Counting the bound states of a Hulthén potential with exponential terms

A particle in three dimensions has H = −∇² + V with V = −6/(e^r − 1) − e^(−r) + 4e^(−2r) (ħ²/2m = 1). How many levels E₀ < E₁ < … lie below the continuum among s states? Also enclose the highest of them.

Bounds are rounded outwards (lower ones down, upper ones up). Gaps and percentages come from the rounded numbers as printed.

All levels below are those among s states. On u = rψ, with u(0) = 0, H acts as −u″ + Vu. Put z = 1 − e^(−r) ∈ (0, 1), so that z′ = 1 − z and V = −6/z + 9 − 7z + 4z². The continuum starts at 0, which is also the min–max value of any level that doesn't exist.

The Hulthén potential V₀ = −9/z has levels eₙ = −(9 + (n + 1)²)²/(2n + 2)² while (n + 1)² < 9, and a continuum from −9. Since
  z(V − V₀ − 9) = 3 − 7z² + 4z³ = (1 − z)[(1 − z)(1 + 4z) + 2] ≥ 0
min–max gives E₂ ≥ −9 + 9 = 0. So there are at most two levels among s states.

Take φ = z e^(−r/2) and the orthogonal χ = (z − 3/4)φ. Matrix elements are taken as (g, Hh) = ∫(g′h′ + Vgh). Averaging over the normalized φ², ⟨zⁿ⁺¹⟩/⟨zⁿ⟩ = (n + 3)/(n + 4), so ⟨1/z²⟩ = 3, ⟨1/z⟩ = 3/2, ⟨z⟩ = 3/4, ⟨z²⟩ = 3/5, ⟨z³⟩ = 1/2 and ⟨z⁴⟩ = 3/7. Then
  (φ, Hφ) = ⟨1/z² − 9/z + 45/4 − 7z + 4z²⟩ = 3 − 27/2 + 45/4 − 21/4 + 12/5 = −21/10
  (φ, Hχ) = ⟨−3/(4z²) + 35/(4z) − 319/16 + 18z − 10z² + 4z³⟩ = −9/4 + 105/8 − 319/16 + 27/2 − 6 + 2 = 7/16
  (χ, Hχ) = ⟨9/(16z²) − 129/(16z) + 1765/64 − 625z/16 + 28z² − 13z³ + 4z⁴⟩ = 27/16 − 387/32 + 1765/64 − 1875/64 + 84/5 − 13/2 + 12/7 = −31/280
  ‖χ‖² = ⟨9/16 − 3z/2 + z²⟩ = 9/16 − 9/8 + 3/5 = 3/80
The Ritz values solve (E + 21/10)(E + 62/21) = 245/48, so E₀ ≤ −1061/420 − √((179/420)² + 245/48) < −4.825 and E₁ ≤ −1061/420 + √((179/420)² + 245/48) < −0.227. That is below 0, so the count among s states is exactly two.

The Hulthén potential V₀ = −6/z has levels eₙ = −(6 + (n + 1)²)²/(2n + 2)² while (n + 1)² < 6, and a continuum from −6. Since
  V − V₀ − 95/16 = 49/16 − 7z + 4z² = 4(z − 7/8)² ≥ 0
min–max gives E₁ ≥ −25/4 + 95/16 = −5/16.

So −0.313 ≤ E₁ ≤ −0.227, a gap of 37% of its binding energy. Numerically (uncertified) E₁ ≈ −0.2331. On the same scale the lower bound misses it by 34%, and the upper by 2.6%.